A particle in a polyiamond of 20 triangles

·· ▲A ·· ·· ·· ·· ·· ··
▲B ▼C ▲D ▼E ▲F ▼G ·· ··
▼H ▲I ▼J ▲K ▼L ▲M ▼N ▲O
·· ▼P ·· ▼Q ▲R ▼S ▲T ··

These equilateral triangles of side 1 are joined along their common edges. Bound the lowest eigenvalue λ₁ of the continuum −∇² with hard walls. How fast do the bounds converge?

Bounds are rounded outwards (lower ones down, upper ones up), and the tabulated levels μ are rounded down. Gaps and errors come from the printed numbers.

The area is 5√3, so Faber–Krahn gives λ₁ ≥ 2.097. Along the three lattice directions, chord lengths ℓ are at most (4, 4, 3) in J and K; (4, 3, 3) in D and L; (3, 3, 3) in E and F. Each chord costs at least π²/ℓ², |∇ψ|² is 2/3 of the three squared derivatives' sum, and no triangle, listed or not, has a smaller Σ1/ℓ² than the first, so λ₁ ≥ (2π²/3)(1/16 + 1/16 + 1/9) ≥ 1.553.

Crouzeix–Raviart functions are linear on each triangle and match only at edge midpoints. Their lowest level μ obeys μu = 16u − 4s, where s sums u over the other edges of an edge's two triangles. By Collatz–Wielandt, the largest s/u for any positive u on the 22 inner edges bounds μ from below:

edge | u | s | s/u ≤
AC | 27 | 32 + 59 = 91 | 3.371
BC | 32 | 27 + 21 + 59 = 107 | 3.344
BH | 21 | 32 + 38 = 70 | 3.334
CD | 59 | 27 + 32 + 57 + 83 = 199 | 3.373
DE | 57 | 59 + 83 + 51 = 193 | 3.386
DJ | 83 | 59 + 57 + 73 + 92 = 281 | 3.386
EF | 51 | 57 + 38 + 77 = 172 | 3.373
FG | 38 | 51 + 77 = 128 | 3.369
FL | 77 | 51 + 38 + 92 + 79 = 260 | 3.377
HI | 38 | 21 + 73 + 33 = 127 | 3.343
IJ | 73 | 83 + 38 + 33 + 92 = 246 | 3.370
IP | 33 | 38 + 73 = 111 | 3.364
JK | 92 | 83 + 73 + 92 + 63 = 311 | 3.381
KL | 92 | 77 + 92 + 63 + 79 = 311 | 3.381
KQ | 63 | 92 + 92 + 29 = 213 | 3.381
LM | 79 | 77 + 92 + 44 + 54 = 267 | 3.380
MN | 44 | 79 + 54 + 13 = 146 | 3.319
MS | 54 | 79 + 44 + 33 + 26 = 182 | 3.371
NO | 13 | 44 | 3.385
QR | 29 | 63 + 33 = 96 | 3.311
RS | 33 | 54 + 29 + 26 = 109 | 3.304
ST | 26 | 54 + 33 = 87 | 3.347

So μ ≥ 16 − 4×193/57 = 140/57, from DE. Liu's bound 1/λ₁ ≤ 1/μ + (0.1893h)² allows for what such functions miss on triangles of side h. With h = 1 it gives λ₁ ≥ 2.257. From above, take a continuous piecewise linear ψ with these values on the lattice with h = 1/2, where dots lie on the wall:

         ·
       ·   ·
     ·   4   ·   ·   ·   ·   ·
   ·   7  11  12  10   5   ·
 ·   6  13  17  18  13   ·   ·   ·
   ·   7  12  16  17  12   4   1   ·
     ·   4   ·  11  13   8   ·   ·   ·
       ·   ·   ·   6   6   3   ·
         ·       ·   ·   ·   ·   ·

With Σψ² = 2792 and Σψψ′ = 6627 over neighbouring pairs, λ₁ ≤ 32(8376 − 6627)/(8376 + 6627) ≤ 3.731. On finer meshes, the same two methods give:

h | edges | μ | lower | upper | gap/upper | time
1/2 | 104 | 2.93378 | 2.8586 | 3.7234 | 23% | 9 ms
1/4 | 448 | 3.1160 | 3.0944 | 3.4070 | 9.2% | 20 ms
1/8 | 1856 | 3.1909 | 3.1852 | 3.3052 | 3.6% | 40 ms
1/16 | 7552 | 3.2217929 | 3.22034 | 3.26835 | 1.5% | 0.3 s (also bounding λ₂ to λ₅)

Given λ₂ ≥ 5.46 from the last mesh, Lehmann–Goerisch with 1897 quartic functions narrows this to 3.24396 ≤ λ₁ ≤ 3.24423.

Against λ₁ ≈ 3.24410, halving h divides the lower bound's error by 2.58, 2.54 and 2.48 in turn, and the upper bound's by 2.94, 2.67 and 2.52. The widest corners are 300°, where ψ grows as r^(3/5), so the factor should tend to 2^(6/5) = 2.30 rather than 4.